Partition function of an Ising spin glass on a 2×4 patch of the triangular lattice

Spins σ = ±1 on sites a to h have H = −ΣJσσ′ over 13 bonds.
J = 1: ab, ae, cg, ch, ef, gh
J = −1: af, bc, bf, bg, cd, dh, fg
Bound ln Z at kT = 2.

Bounds are rounded outwards (lower ones down, upper ones up), and the gaps between them come from the printed numbers.

As a trial state, keep only the tree ab, bc, bf, cd, cg, ch, ef. Correlations multiply along it, with t = tanh(1/2) = 0.4621, so the other bonds' J⟨σσ⟩ are: ae via bf, −t³; af via b, t²; bg via c, t²; dh via c, t²; fg via bc, −t³; gh via c, t². Gibbs–Bogoliubov adds (4t² − 2t³)/T to 8 ln 2 + 7 ln cosh(1/2), so ln Z ≥ 6.714. Retuning the tree's correlations gives 6.962, with ch moving most, to 0.85.

If a random tree contains each bond with probability ρ, then H is the mean of tree models with couplings J/ρ, and convexity bounds ln Z from above. With the two trees
ab, ae, bg, cd, cg, dh, fg
af, bc, bf, cd, ch, ef, gh
equally likely, ln Z ≤ 8 ln 2 + 6 ln cosh(1) + ln cosh(1/2) ≤ 8.268. Over all 377 spanning trees, ρ is the effective resistance: 13/29 on bg; 170/377 on bf, cg; 178/377 on af, ch; 209/377 on bc, fg; 212/377 on ab, gh; 233/377 on ae, cd, dh, ef. That gives 8.232.

Any n sites can hold Σρ ≤ n − 1, and within that limit the best ρ evens out |J|/ρ. The densest part is the whole graph, with Σ|J| = 13 for seven tree bonds. So ln Z ≤ 8 ln 2 + 7 ln cosh(13/14) ≤ 8.209, whatever the signs.

Splitting Z by the relative signs of some spins merges them into one, which feels the sum of their fields. Each line bounds one branch's ln Z with its own best ρ, after any constant ΣJσσ′/T among the merged spins.
b = g: field a − 2f + h; −1/2 + 7 ln 2 + 3 ln cosh(1) + 2 ln cosh(3/4) + ln cosh(1/2) ≤ 6.2901
b = −g: field a − 2c − h; 1/2 + 7 ln 2 + 3 ln cosh(1) + 2 ln cosh(3/4) + ln cosh(1/2) ≤ 7.2901
b = g = e: field 2a − f + h; −1/2 + 6 ln 2 + 2 ln cosh(1) + 2 ln cosh(3/4) + ln cosh(1/2) ≤ 5.164
b = g = −e: field −3f + h; −1/2 + 6 ln 2 + ln cosh(3/2) + 2 ln cosh(3/4) + 2 ln cosh(1/2) ≤ 5.272
b = −g = e: field 2a − 2c + f − h; 1/2 + 6 ln 2 + 5 ln cosh(1) ≤ 6.828
b = −g = −e: field −2c − f − h; 1/2 + 6 ln 2 + 3 ln cosh(1) + 2 ln cosh(1/2) ≤ 6.201
b = g = e = a: field −2f + h; 1/2 + 5 ln 2 + ln cosh(1) + 2 ln cosh(3/4) + ln cosh(1/2) ≤ 5.0362
b = g = e = −a: field h; −3/2 + 5 ln 2 + 2 ln cosh(3/4) + ln cosh(1/2) ≤ 2.6024
b = g = −e = a: field −4f + h; −1/2 + 5 ln 2 + ln cosh(2) + 2 ln cosh(3/4) + ln cosh(1/2) ≤ 4.9274
b = g = −e = −a: field −2f + h; −1/2 + 5 ln 2 + ln cosh(1) + 2 ln cosh(3/4) + ln cosh(1/2) ≤ 4.0362
b = −g = e = a: field −2c − h; 3/2 + 5 ln 2 + 3 ln cosh(1) ≤ 6.2671
b = −g = e = −a: field −2c + 2f − h; −1/2 + 5 ln 2 + 4 ln cosh(1) ≤ 4.7009
b = −g = −e = a: field −2c − 2f − h; 1/2 + 5 ln 2 + 4 ln cosh(1) ≤ 5.7009
b = −g = −e = −a: field −2c − h; 1/2 + 5 ln 2 + 3 ln cosh(1) ≤ 5.2671
The table sums Z over these branches and those of further splits, giving each its own retuned tree for the lower bound. The spins are picked greedily for the upper bound, in an untimed search. Gaps are relative to ln Z − 8 ln 2, which by enumeration is 1.674.
spins merged | ln Z ≥ | ln Z ≤ | gap | time
bg | 7.087 | 7.604 | 31% | 0.05 s
bge | 7.151 | 7.488 | 20% | 0.1 s
bgea | 7.177 | 7.308 | 7.8% | 0.1 s
bgead | 7.213 | 7.242 | 1.7% | 0.2 s

Of six rings of 3 bonds, aef and bfg are frustrated; of five rings of 4 bonds, abfe, abgf and bcgf are frustrated. Enumeration gives the levels −9 (×6), −7 (×10), −5 (×14), −3 (×42), … and ln Z = 7.219. Bethe's choice ρ = 1 gives 7.107, which the bounds already show to be too low. At other temperatures, without branching, ln Z is bounded as follows.
T | tree ≥ | exact | reweighted ≤
8 | 5.60 | 5.65 | 5.74
4 | 5.83 | 5.97 | 6.28
1 | 10.76 | 11.05 | 13.87
1/2 | 19.44 | 19.82 | 26.70